Effective mass along ∇x from the ground state's density, in a tetragonal lattice with space group P4₃2₁2

In the infinite continuum, H = −∇² + (∇²√ρ)/√ρ has ground state √ρ, where

ρ = 1 + 0.15 C₁ − 0.2 C₂
C₁ = sin x cos z − sin x sin z + sin y cos z + sin y sin z
C₂ = sin 2x sin y + sin x sin 2y

The coordinates are the phases of the reciprocal basis vectors, in which ∇² = ∂x² + ∂y² + 1.5∂z². For small k along ∇x the lowest band is φ|k|². Bound φ = m/m*, which is also a mean-field condensate's superfluid fraction at this density.

Bounds are rounded outwards (lower ones down, upper ones up). Percentages come from the printed numbers.

For periodic u, the state √ρ exp(iκ(x + u)) has energy κ²J, where J = ⟨ρ|∇(x + u)|²⟩ is a mean over the cell. The best u is exact to order κ², so φ = min J. Subdividing the cell proves 0.44 ≤ ρ ≤ 1.56, so φ ≥ 0.44. By Cauchy–Schwarz, any conserved current also gives a lower bound. A uniform one gives φ ≥ 1/⟨1/ρ⟩ ≥ 0.95, and straight streamlines (Leggett) the mean of each line's harmonic mean, φ ≥ 0.96. At fixed x, ρ averages to 1, so no u(x) improves on φ ≤ 1.

Any u has a residual r = ∇·ρ∇(x + u), and correcting it would lower J by exactly ⟨r (−∇·ρ∇)⁻¹ r⟩. Replacing ρ there by its extremes puts the minimum between J − R/0.44 and J − R/1.56, where R = ⟨r (−∇²)⁻¹ r⟩. These 22 waves are needed, with −∇²f = tf:

wave | t | mean square
f₁ = cos x cos z − cos x sin z | 2.5 | 1/2
f₂ = cos 2x sin y | 5 | 1/4
f₃ = cos x sin 2y | 5 | 1/4
f₄ = sin x cos y | 2 | 1/4
f₅ = cos(x + y) cos z + cos(x − y) sin z | 3.5 | 1/2
f₆ = cos(x + y) sin z + cos(x − y) cos z | 3.5 | 1/2
f₇ = sin 2x | 4 | 1/2
f₈ = cos 2x cos z + cos 2x sin z | 5.5 | 1/2
f₉ = cos x sin y cos 2z | 8 | 1/8
f₁₀ = cos(2x + 2y) cos z + cos(2x − 2y) sin z | 9.5 | 1/2
f₁₁ = cos(2x + 2y) sin z + cos(2x − 2y) cos z | 9.5 | 1/2
f₁₂ = sin 3x cos y | 10 | 1/4
f₁₃ = sin 2x sin 2z | 10 | 1/4
f₁₄ = sin x cos 3y | 10 | 1/4
f₁₅ = cos(3x + y) cos z + cos(3x − y) sin z | 11.5 | 1/2
f₁₆ = cos(3x + y) sin z + cos(3x − y) cos z | 11.5 | 1/2
f₁₇ = cos(x + 3y) cos z + cos(x − 3y) sin z | 11.5 | 1/2
f₁₈ = cos(x + 3y) sin z + cos(x − 3y) cos z | 11.5 | 1/2
f₁₉ = sin 4x | 16 | 1/2
f₂₀ = sin 3x cos 3y | 18 | 1/4
f₂₁ = sin 4x cos 2y | 20 | 1/4
f₂₂ = sin 2x cos 4y | 20 | 1/4

∇x·∇C₁ = f₁ and ∇x·∇C₂ = 2 f₂ + f₃. So u = 0 has r = 0.15 f₁ − 0.4 f₂ − 0.2 f₃ and R = 0.15²×(1/2)/2.5 + 0.4²×(1/4)/5 + 0.2²×(1/4)/5 ≈ 0.01450, giving 0.967 ≤ φ ≤ 0.991. Next vary u in f₁, f₂ and f₃.

−∇·(C₁∇f₁) = f₇ + 4 f₉ − (5/2) f₁₃
−∇·(C₂∇f₁) = −(1/8) f₅ + (1/8) f₆ − (7/8) f₁₀ + (7/8) f₁₁ − (9/8) f₁₅ + (9/8) f₁₆
−∇·(C₁∇f₂) = (3/4) f₅ − (3/4) f₆ + 2 f₈ − (3/2) f₁₀ − (3/2) f₁₁ − (7/4) f₁₅ + (7/4) f₁₆
−∇·(C₂∇f₂) = −(1/4) f₄ + (5/4) f₁₂ + (5/4) f₁₄ + 2 f₁₉ − (9/4) f₂₀ − (5/2) f₂₁
−∇·(C₁∇f₃) = (3/4) f₅ + (3/4) f₆ − (3/2) f₁₀ + (3/2) f₁₁ − (7/4) f₁₇ − (7/4) f₁₈
−∇·(C₂∇f₃) = (1/4) f₄ + (1/2) f₇ + (5/4) f₁₂ − (5/4) f₁₄ − (9/4) f₂₀ − (5/2) f₂₂

With coefficients c₁, c₂ and c₃, J = 1 − 0.15 c₁ + 0.2 c₂ + 0.1 c₃ + 1.25 c₁² + 1.25 c₂² + 1.25 c₃². Near its minimum, u = 0.06 f₁ − 0.08 f₂ − 0.04 f₃ has J ≈ 0.985500 and
r = 0.002 f₄ + 0.012 f₅ − 0.003 f₆ − 0.013 f₇ + 0.024 f₈ − 0.036 f₉ − 0.0375 f₁₀ + 0.0015 f₁₁ − 0.03 f₁₂ + 0.0225 f₁₃ − 0.01 f₁₄ − 0.0345 f₁₅ + 0.0345 f₁₆ − 0.0105 f₁₇ − 0.0105 f₁₈ − 0.032 f₁₉ + 0.054 f₂₀ + 0.04 f₂₁ + 0.02 f₂₂.
Then R ≈ 0.000438 (its largest parts being 17% from f₁₀, 12% from f₈ and 12% from f₁₆), so 0.98450 ≤ φ ≤ 0.98522. The best u has the symmetry of ∇x·∇ρ, and all such waves up to a cutoff give:

symmetrized waves in u | J ≤ | φ ≥ | φ ≤ | width/(1 − φ) | time
10 with t ≤ 5 | 0.98546 | 0.98455 | 0.98521 | 4.4% | 1 ms
22 with t ≤ 9 | 0.98539 | 0.98463 | 0.98518 | 3.7% | 1 ms
49 with t ≤ 14.5 | 0.98515 | 0.98488 | 0.98508 | 1.3% | 1 ms
114 with t ≤ 26 | 0.985028 | 0.985009 | 0.985023 | 0.093% | 2 ms
253 with t ≤ 43 | 0.98501871 | 0.98501797 | 0.98501850 | 0.0035% | 5 ms
423 with t ≤ 63 | 0.98501837 | 0.98501828 | 0.98501835 | 0.00047% | 10 ms

So 1.01520951 ≤ m*/m ≤ 1.01520959. Second order in ρ − 1 gives 1 − 0.01450, which is provably too high, by about 3.2% of 1 − φ. Along ∇z, φ lies in [0.9862, 0.9863], so that direction is lighter.

Changing the modulation gives:

ρ | second order | certified φ
1 + 0.075 C₁ − 0.1 C₂ | 0.9964 | [0.9963, 0.9964]
1 − 0.2 C₂ | 0.9900 | [0.9898, 0.9899]
1 + 0.15 C₁ | 0.9955 | [0.9954, 0.9955]